Adsorbed layer on the rectangular lattice, with a hard core, V₃, V₄, V₅ and V₆

The infinite rectangular lattice consists of the integer points (x, y), with metric R² = x² + 2y². Each site has an occupation n = 0 or 1, and H = Σ V nᵢnⱼ, counting each pair once, with couplings labelled by symmetry class. No two particles may form a pair of class 1 or 2. The particles model adatoms on the hollow sites of an fcc(110) face, ignoring any lower symmetry of the substrate.

class | R² | example | pairs per site
1 | 1 | (0,0) to (1,0) | 1
2 | 2 | (0,0) to (0,1) | 1
3 | 3 | (0,0) to (1,1) | 2
4 | 4 | (0,0) to (2,0) | 1
5 | 6 | (0,0) to (2,1) | 2
6 | 8 | (0,0) to (0,2) | 1

Bound the least energy per site E₀ at each coverage θ from 0 to close packing, for (V₃, V₄, V₅, V₆) = (6, 4, 1, 1), (10, 2, 5, 3), (12, 11, 2, −11), (4, 1, 1, 1), (8, 1, 3, −1), (6, 2, 3, 1), (12, 3, 6, 2), (20, 5, 5, 3) and (4, 3, 3, 1).

With spatial averages θ = ⟨n⟩ and P = ⟨nᵢnⱼ⟩, the energy per site is E = 2V₃P₃ + V₄P₄ + 2V₅P₅ + V₆P₆. An inequality that holds in every state of a small cluster can be averaged over all the cluster's symmetry images. That makes it a linear constraint on these moments in any configuration, periodic or not. Below, a, b, c, … are the values on a cluster's sites, in order, and brackets give the classes of their pairs. Coexisting domains of two structures attain the chord between their points (θ, E). Kanamori's method proves a chord to be E₀ by writing E minus the chord as a sum of nonnegative terms.

For (6, 4, 1, 1), E = 12P₃ + 4P₄ + 2P₅ + P₆. A search of periodic cells suggests these structures, with moments (θ, P₃, P₄, P₅, P₆):
I: the empty lattice; (0, 0, 0, 0, 0); E = 0
II: particles only where 2x − y ≡ 0 mod 6 (6-site cell); (1/6, 0, 0, 0, 0); E = 0
III: particles only where 2x − y ≡ 0 mod 5 (5-site cell); (1/5, 0, 0, 1/10, 0); E = 1/5
IV: particles only where x + 2y ≡ 0 mod 4 (4-site cell); (1/4, 0, 0, 1/4, 1/4); E = 3/4
V: particles only where x − y ≡ 0 mod 3 (3-site cell); (1/3, 1/6, 0, 1/6, 0); E = 7/3
VI: particles only where x + y ≡ 0 mod 2 (2-site cell); (1/2, 1/2, 1/2, 0, 1/2); E = 17/2

Chord I–II is exact, as E = 12P₃ + 4P₄ + 2P₅ + P₆ ≥ 0.
On the 6-site cluster a (0,0), b (1,0), c (2,0), d (0,1), e (1,1), f (2,1) [ab, ad, bc, be, cf, de, ef excluded; ae, bd, bf, ce in class 3; ac, df in 4; af, cd in 5], the integer N = a+b+c+d+e+f has ⟨N⟩ = 6θ and ⟨N²⟩ = 6θ + 8P₃ + 4P₄ + 4P₅, so (N−1)(N−2) ≥ 0 gives L₁ = 1 − 6θ + 4P₃ + 2P₄ + 2P₅ ≥ 0.
Chord II–III is exact, as E − (6θ − 1) = L₁ + 8P₃ + 2P₄ + P₆ ≥ 0.
On the triangle a (0,0), b (2,1), c (0,2) [ab, bc in 5; ac in 6], (a−b+c)(a−b+c−1) ≥ 0 gives L₂ = θ − 2P₅ + P₆ ≥ 0.
Chord III–IV is exact, as E − (11θ − 2) = 2L₁ + L₂ + 4P₃ ≥ 0.
On the rectangle a (0,0), b (1,0), c (0,1), d (1,1) [ab, ac, bd, cd excluded; ad, bc in 3], N = a+b+c+d has ⟨N⟩ = 4θ and ⟨N²⟩ = 4θ + 4P₃, so (N−1)(N−2) ≥ 0 gives L₃ = 1 − 4θ + 2P₃ ≥ 0.
Chord IV–V is exact, as E − (19θ − 4) = 2L₁ + L₂ + 2L₃ ≥ 0.
On (0,0), (1,1), (0,2) [ab, bc in 3; ac in 6], (a−b+c)(a−b+c−1) ≥ 0 gives L₄ = θ − 2P₃ + P₆ ≥ 0.
On (0,0), (1,0), (2,1) [ab excluded; bc in 3; ac in 5], (a+b−c)(a+b−c−1) ≥ 0 gives L₅ = θ − P₃ − P₅ ≥ 0.
On the rectangle a (0,0), b (2,0), c (0,1), d (2,1) [ac, bd excluded; ab, cd in 4; ad, bc in 5], N = a+b+c+d has ⟨N⟩ = 4θ and ⟨N²⟩ = 4θ + 4P₄ + 4P₅, so (N−1)(N−2) ≥ 0 gives L₆ = 1 − 4θ + 2P₄ + 2P₅ ≥ 0.
Chord V–VI is exact, as E − (37θ − 10) = 8L₃ + L₄ + 2L₅ + 2L₆ ≥ 0.
Also 1/2 − θ = (1/2)L₃ + L₅ + P₅, so VI is close-packed.

So at chemical potential μ the ground state has θ = 1/6 for 0 < μ < 6, θ = 1/5 for 6 < μ < 11, θ = 1/4 for 11 < μ < 19 and θ = 1/3 for 19 < μ < 37. A linear program at fixed θ also bounds E₀, starting from the range that the one-site moment leaves each term alone (Fréchet's inequalities). The table gives its bound at the θ of II, III, IV, V and VI as larger clusters are admitted, and the worst gap there, relative to |E| = 17/2 of VI.

θ | 1/6 | 1/5 | 1/4 | 1/3 | 1/2 | gap
each term alone (Fréchet) | 0 | 0 | 0 | 0 | 0 | 100%
plus L on ≤ 3 sites | 0 | 0 | 0 | 0 | 0 | 100%
plus L on ≤ 4 sites | 0 | 0 | 0 | 7/3 | 17/2 | 8.8%
plus L on ≤ 6 sites | 0 | 1/5 | 3/4 | 7/3 | 17/2 | 0

For (10, 2, 5, 3), E = 20P₃ + 2P₄ + 10P₅ + 3P₆. The candidates are:
I: θ = 0, E = 0
II: θ = 1/6, E = 0
VII: particles only where 2x + y ≡ 0 mod 4 (4-site cell); (1/4, 0, 1/4, 0, 0); E = 1/2
VIII: particles only where 3x + 2y ≡ 0, 1 mod 6 (6-site cell); (1/3, 1/6, 1/3, 0, 0); E = 4
VI: θ = 1/2, E = 25/2

Chord I–II is exact, as E = 20P₃ + 2P₄ + 10P₅ + 3P₆ ≥ 0.
Chord II–VII is exact, as E − (6θ − 1) = L₁ + 16P₃ + 8P₅ + 3P₆ ≥ 0.
On a (0,−1), b (0,0), c (1,0), d (2,0), e (0,1) [ab, bc, be, cd excluded; ac, ce in 3; bd in 4; ad, de in 5; ae in 6], N = a+b+c+d+e has ⟨N⟩ = 5θ and ⟨N²⟩ = 5θ + 4P₃ + 2P₄ + 4P₅ + 2P₆, so (N−1)(N−2) ≥ 0 gives L₇ = 1 − 5θ + 2P₃ + P₄ + 2P₅ + P₆ ≥ 0.
Chord VII–VIII is exact, as E − (42θ − 10) = 8L₃ + 2L₇ + 6P₅ + P₆ ≥ 0.
On a (0,−1), b (0,0), c (2,0), d (0,1) [ab, bd excluded; bc in 4; ac, cd in 5; ad in 6], N = a+b+c+d has ⟨N⟩ = 4θ and ⟨N²⟩ = 4θ + 2P₄ + 4P₅ + 2P₆, so (N−1)(N−2) ≥ 0 gives L₈ = 1 − 4θ + P₄ + 2P₅ + P₆ ≥ 0.
Chord VIII–VI is exact, as E − (51θ − 13) = 11L₃ + L₄ + 2L₈ + 6P₅ ≥ 0.
So θ = 1/6 for 0 < μ < 6, θ = 1/4 for 6 < μ < 42 and θ = 1/3 for 42 < μ < 51. At θ = 1/2 the linear program's bound, with Fréchet's inequalities always kept, drops from 25/2 to 13/2 without L₃. No other single L matters there.

For (12, 11, 2, −11), E = 24P₃ + 11P₄ + 4P₅ − 11P₆. The candidates are:
I: θ = 0, E = 0
IX: particles only where 2x + 3y ≡ 0 mod 6 (6-site cell); (1/6, 0, 0, 0, 1/6); E = −11/6
IV: θ = 1/4, E = −7/4
X: particles only where 2x + 3y ≡ 0, 1 mod 6 (6-site cell); (1/3, 1/6, 0, 1/6, 1/3); E = 1
VI: θ = 1/2, E = 12

On (0,0), (0,2) [in class 6], L₉ = ⟨b(1−a)⟩ = θ − P₆ ≥ 0.
Chord I–IX is exact, as E + 11θ = 11L₉ + 24P₃ + 11P₄ + 4P₅ ≥ 0.
Chord IX–IV is exact, as E − (θ − 2) = 2L₁ + 11L₉ + 16P₃ + 7P₄ ≥ 0.
Chord IV–X is exact, as E − (33θ − 10) = 2L₁ + 8L₃ + 11L₉ + 7P₄ ≥ 0.
Chord X–VI is exact, as E − (66θ − 21) = (31/2)L₃ + 7L₅ + (11/2)L₆ + 11L₉ ≥ 0.
So θ = 1/6 for −11 < μ < 1, θ = 1/4 for 1 < μ < 33 and θ = 1/3 for 33 < μ < 66. At θ = 1/2 the linear program's bound drops from 12 to 2 without L₃ and 17/2 without L₅. No other single L matters there.

For (4, 1, 1, 1), E = 8P₃ + P₄ + 2P₅ + P₆. The candidates are:
I: θ = 0, E = 0
II: θ = 1/6, E = 0
VII: θ = 1/4, E = 1/4
V: θ = 1/3, E = 5/3
VI: θ = 1/2, E = 5

Chord I–II is exact, as E = 8P₃ + P₄ + 2P₅ + P₆ ≥ 0.
Chord II–VII is exact, as E − (3θ − 1/2) = (1/2)L₁ + 6P₃ + P₅ + P₆ ≥ 0.
Chord VII–V is exact, as E − (17θ − 4) = 3L₃ + L₇ ≥ 0.
Chord V–VI is exact, as E − (20θ − 5) = 4L₃ + L₈ ≥ 0.
So θ = 1/6 for 0 < μ < 3, θ = 1/4 for 3 < μ < 17 and θ = 1/3 for 17 < μ < 20. At θ = 1/2 the linear program's bound drops from 5 to 2 without L₃. No other single L matters there.

For (8, 1, 3, −1), E = 16P₃ + P₄ + 6P₅ − P₆. The candidates are:
I: θ = 0, E = 0
IX: θ = 1/6, E = −1/6
XI: particles only at (0,0), with periods (2,0), (0,2) (4-site cell); (1/4, 0, 1/4, 0, 1/4); E = 0
XII: particles only where x + 3y ≡ 0, 2 mod 6 (6-site cell); (1/3, 1/6, 1/6, 0, 1/3); E = 5/2
VI: θ = 1/2, E = 8

Chord I–IX is exact, as E + θ = L₉ + 16P₃ + P₄ + 6P₅ ≥ 0.
Chord IX–XI is exact, as E − (2θ − 1/2) = (1/2)L₁ + L₉ + 14P₃ + 5P₅ ≥ 0.
Chord XI–XII is exact, as E − (30θ − 15/2) = (1/2)L₁ + 7L₃ + L₉ + 5P₅ ≥ 0.
Chord XII–VI is exact, as E − (33θ − 17/2) = 8L₃ + (1/2)L₆ + L₉ + 5P₅ ≥ 0.
So θ = 1/6 for −1 < μ < 2, θ = 1/4 for 2 < μ < 30 and θ = 1/3 for 30 < μ < 33. At θ = 1/2 the linear program's bound drops from 8 to 3 without L₃. No other single L matters there.

For (6, 2, 3, 1), E = 12P₃ + 2P₄ + 6P₅ + P₆. The candidates are:
I: θ = 0, E = 0
II: θ = 1/6, E = 0
VII: θ = 1/4, E = 1/2
XIII: particles only at (0,0), (1,1), (1,3), with periods (2,2), (2,−2) (8-site cell); (3/8, 1/4, 1/4, 0, 1/4); E = 15/4
VI: θ = 1/2, E = 15/2

Chord I–II is exact, as E = 12P₃ + 2P₄ + 6P₅ + P₆ ≥ 0.
Chord II–VII is exact, as E − (6θ − 1) = L₁ + 8P₃ + 4P₅ + P₆ ≥ 0.
On a (0,0), b (1,0), c (0,1), d (1,1), e (2,1), f (0,2), g (1,2), add these lines, whose means follow the arrows:
  −2(a + b + f + g) − 3(c + e) − 4d → −18θ
  2(ad + df) + bc + be + cg + eg → 8P₃
  2ce → 2P₄
  2(ae + ef) → 4P₅
  bg → P₆
Over 30 allowed states the least sum is −4, so L₁₀ = 4 − 18θ + 8P₃ + 2P₄ + 4P₅ + P₆ ≥ 0.
Chord VII–XIII is exact, as E − (26θ − 6) = 2L₃ + L₁₀ + 2P₅ ≥ 0.
Chord XIII–VI is exact, as E − (30θ − 15/2) = 6L₃ + (1/2)L₆ + L₈ + 3P₅ ≥ 0.
So θ = 1/6 for 0 < μ < 6, θ = 1/4 for 6 < μ < 26 and θ = 3/8 for 26 < μ < 30. At θ = 1/2 the linear program's bound drops from 15/2 to 27/4 without L₃. No other single L matters there.

For (12, 3, 6, 2), E = 24P₃ + 3P₄ + 12P₅ + 2P₆. The candidates are:
I: θ = 0, E = 0
II: θ = 1/6, E = 0
VII: θ = 1/4, E = 3/4
VIII: θ = 1/3, E = 5
XIII: θ = 3/8, E = 29/4
VI: θ = 1/2, E = 29/2

Chord I–II is exact, as E = 24P₃ + 3P₄ + 12P₅ + 2P₆ ≥ 0.
Chord II–VII is exact, as E − (9θ − 3/2) = (3/2)L₁ + 18P₃ + 9P₅ + 2P₆ ≥ 0.
Chord VII–VIII is exact, as E − (51θ − 12) = 7L₃ + L₇ + L₁₀ + 6P₅ ≥ 0.
Chord VIII–XIII is exact, as E − (54θ − 13) = 8L₃ + L₈ + L₁₀ + 6P₅ ≥ 0.
Chord XIII–VI is exact, as E − (58θ − 29/2) = 12L₃ + (1/2)L₆ + 2L₈ + 7P₅ ≥ 0.
So θ = 1/6 for 0 < μ < 9, θ = 1/4 for 9 < μ < 51, θ = 1/3 for 51 < μ < 54 and θ = 3/8 for 54 < μ < 58. At θ = 1/2 the linear program's bound drops from 29/2 to 13 without L₃. No other single L matters there.

For (20, 5, 5, 3), E = 40P₃ + 5P₄ + 10P₅ + 3P₆. The candidates are:
I: θ = 0, E = 0
II: θ = 1/6, E = 0
VII: θ = 1/4, E = 5/4
V: θ = 1/3, E = 25/3
XIII: θ = 3/8, E = 12
VI: θ = 1/2, E = 24

Chord I–II is exact, as E = 40P₃ + 5P₄ + 10P₅ + 3P₆ ≥ 0.
Chord II–VII is exact, as E − (15θ − 5/2) = (5/2)L₁ + 30P₃ + 5P₅ + 3P₆ ≥ 0.
Chord VII–V is exact, as E − (85θ − 20) = 11L₃ + L₇ + 2L₁₀ ≥ 0.
Chord V–XIII is exact, as E − (88θ − 21) = 12L₃ + L₈ + 2L₁₀ ≥ 0.
Chord XIII–VI is exact, as E − (96θ − 24) = 20L₃ + L₆ + 3L₈ + 2P₅ ≥ 0.
So θ = 1/6 for 0 < μ < 15, θ = 1/4 for 15 < μ < 85, θ = 1/3 for 85 < μ < 88 and θ = 3/8 for 88 < μ < 96. At θ = 1/2 the linear program's bound drops from 24 to 81/4 without L₃. No other single L matters there.

For (4, 3, 3, 1), E = 8P₃ + 3P₄ + 6P₅ + P₆. The candidates are:
I: θ = 0, E = 0
II: θ = 1/6, E = 0
VII: θ = 1/4, E = 3/4
XII: θ = 1/3, E = 13/6
XIII: θ = 3/8, E = 3
VI: θ = 1/2, E = 6

Chord I–II is exact, as E = 8P₃ + 3P₄ + 6P₅ + P₆ ≥ 0.
Chord II–VII is exact, as E − (9θ − 3/2) = (3/2)L₁ + 2P₃ + 3P₅ + P₆ ≥ 0.
On a (0,−1), b (1,−1), c (−1,0), d (0,0), e (1,0), f (2,0), g (0,1), k (1,1), add:
  −3(a + b + c + f + g + k) − 5(d + e) → −28θ
  2(ae + bd + dk + eg) + ac + bf + cg + fk → 12P₃
  2(ce + df) → 4P₄
  2(af + bc + ck + fg) → 8P₅
  ag + bk → 2P₆
Over 52 allowed states the least sum is −6, so L₁₁ = 3 − 14θ + 6P₃ + 2P₄ + 4P₅ + P₆ ≥ 0.
Chord VII–XII is exact, as E − (17θ − 7/2) = (1/2)L₁ + L₁₁ + P₅ ≥ 0.
Chord XII–XIII is exact, as E − (20θ − 9/2) = L₃ + (1/2)L₆ + L₁₁ + P₅ ≥ 0.
Chord XIII–VI is exact, as E − (24θ − 6) = 4L₃ + L₆ + L₈ + 2P₅ ≥ 0.
So θ = 1/6 for 0 < μ < 9, θ = 1/4 for 9 < μ < 17, θ = 1/3 for 17 < μ < 20 and θ = 3/8 for 20 < μ < 24. At θ = 1/2 the linear program's bound drops from 6 to 11/2 without L₃. No other single L matters there.

The searches whose results were kept took 0.3 s, with candidate clusters and inequalities already listed.